Laser alignment of 3-methyl-1,2-butadiene at 30 GW/cm²

Treat 3-methyl-1,2-butadiene (SMILES C=C=C(C)C) as a rigid rotor with polarizabilities 14.39, 8.47 and 7.21 Å³ along its principal axes of inertia a, b and c (B3LYP/def2-SVPD), in a linearly polarized, nonresonant laser. With no angular momentum about the polarization, a state is a function of the polarization's direction n = (x, y, z) in that frame. In GHz, with L = −i n×∇ on the unit sphere, rounded rotational constants, a coupling of 0.3163 per Å³·GW/cm² and an isotropic shift dropped,

H = 8.22 L_x² + 3.58 L_y² + 2.62 L_z² − 68.1x² − 12y².

Ignoring nuclear spin, bound the ground level E, the distance δ to the lowest level that is odd under n → −n, and the alignment ⟨x²⟩. All claims are about this model, not about experiment.

Bounds, including derived ones, are rounded outwards (lower ones down, upper ones up). Percentages come from the printed numbers.

Write X = x², Y = y² and Z = z², so that X + Y + Z = 1. Since ‖(iL_x − w·yz)ψ‖² ≥ 0, L_x² ≥ w(Z − Y) − w²YZ for any real w, and cyclically for the other axes. The choices w = (0, 3.82, −3.96) give

8.22 L_x² ≥ 0,
3.58 L_y² ≥ 13.6756(X − Z) − 52.240792ZX,
2.62 L_z² ≥ −10.3752(Y − X) − 41.085792XY,

so H ≥ U ≈ −44.049X − 22.375Y − 13.676Z − 52.241ZX − 41.086XY. A quadratic on a triangle is lowest at a corner, or at a stationary point of an edge or of the inside. The corners give −44.049, −22.375 and −13.676, and the stationary points −46.338 at (0.791, 0, 0.209), −46.342 at (0.764, 0.236, 0) and −46.331 at (0.78, 0.101, 0.119). Hence E ≥ −46.35, where the potential alone gives −68.1.

The table shows what each square is worth, with the other w's optimized again. If the w's add to zero, U is the local energy of the exponential of a quadratic form, as in Barta's method. Slack is the distance to the best upper bound below, −43.7827648, relative to the zero-point energy 24.3.

choice | bound | slack
all three free | −46.35 | 11%
sum zero: (0.08, 3.85, −3.93) | −46.35 | 11%
without 8.22 L_x² | −46.35 | 11%
without 3.58 L_y² | −54.6 | 45%
without 2.62 L_z² | −51.85 | 33%

Here the third free parameter gains almost nothing over Barta's form.

From above, |x|³ has ⟨x²⟩ = 7/9 and energy 6.2·9/5 − 68.1·7/9 − 12/9, so E ≤ −43.14, too high by 2.6% of the zero-point energy. To converge, keep the spherical harmonics of one parity up to degree J (Ritz's upper bound), and among the rest replace the potential by −68.1. That lowers H and leaves only degree J + 2 coupled, while higher degrees lie above 2.62(J + 4)(J + 5) − 68.1.

J (even, odd) | E | odd level | δ | time
0, 1 | [−60, −26] | [−51, −37] | [−25, 23] | 8 ms
2, 3 | [−45.1, −42.1] | [−43.75, −43.25] | [−1.7, 1.9] | 9 ms
4, 5 | [−43.796, −43.737] | [−43.5882, −43.5823] | [0.148, 0.214] | 10 ms
6, 7 | [−43.78283, −43.78240] | [−43.587146, −43.587119] | [0.19525, 0.19572] | 20 ms
8, 9 | [−43.7827662, −43.7827648] | [−43.587142743, −43.587142688] | [0.195622, 0.195624] | 20 ms

This passes the three squares at J = 2. Without the laser δ would be 6.2, so it is now 0.032 of that. E is concave in the coefficient 68.1 of −x², with slope −⟨x²⟩. It is at least −43.2451 at 67.4 and −44.3216 at 68.8, and at most −43.7827 midway. So (−43.2451 + 43.7827)/0.7 ≤ ⟨x²⟩ ≤ (−43.7827 + 44.3216)/0.7, and the a axis of 3-methyl-1,2-butadiene has 0.7680 ≤ ⟨x²⟩ ≤ 0.7699. The last Ritz state has means (0.769, 0.115, 0.116) for (X, Y, Z), uncertified.

Gaps and ratios use the printed bounds unless stated. Intermediate decimals and uncertified values are each rounded from full precision.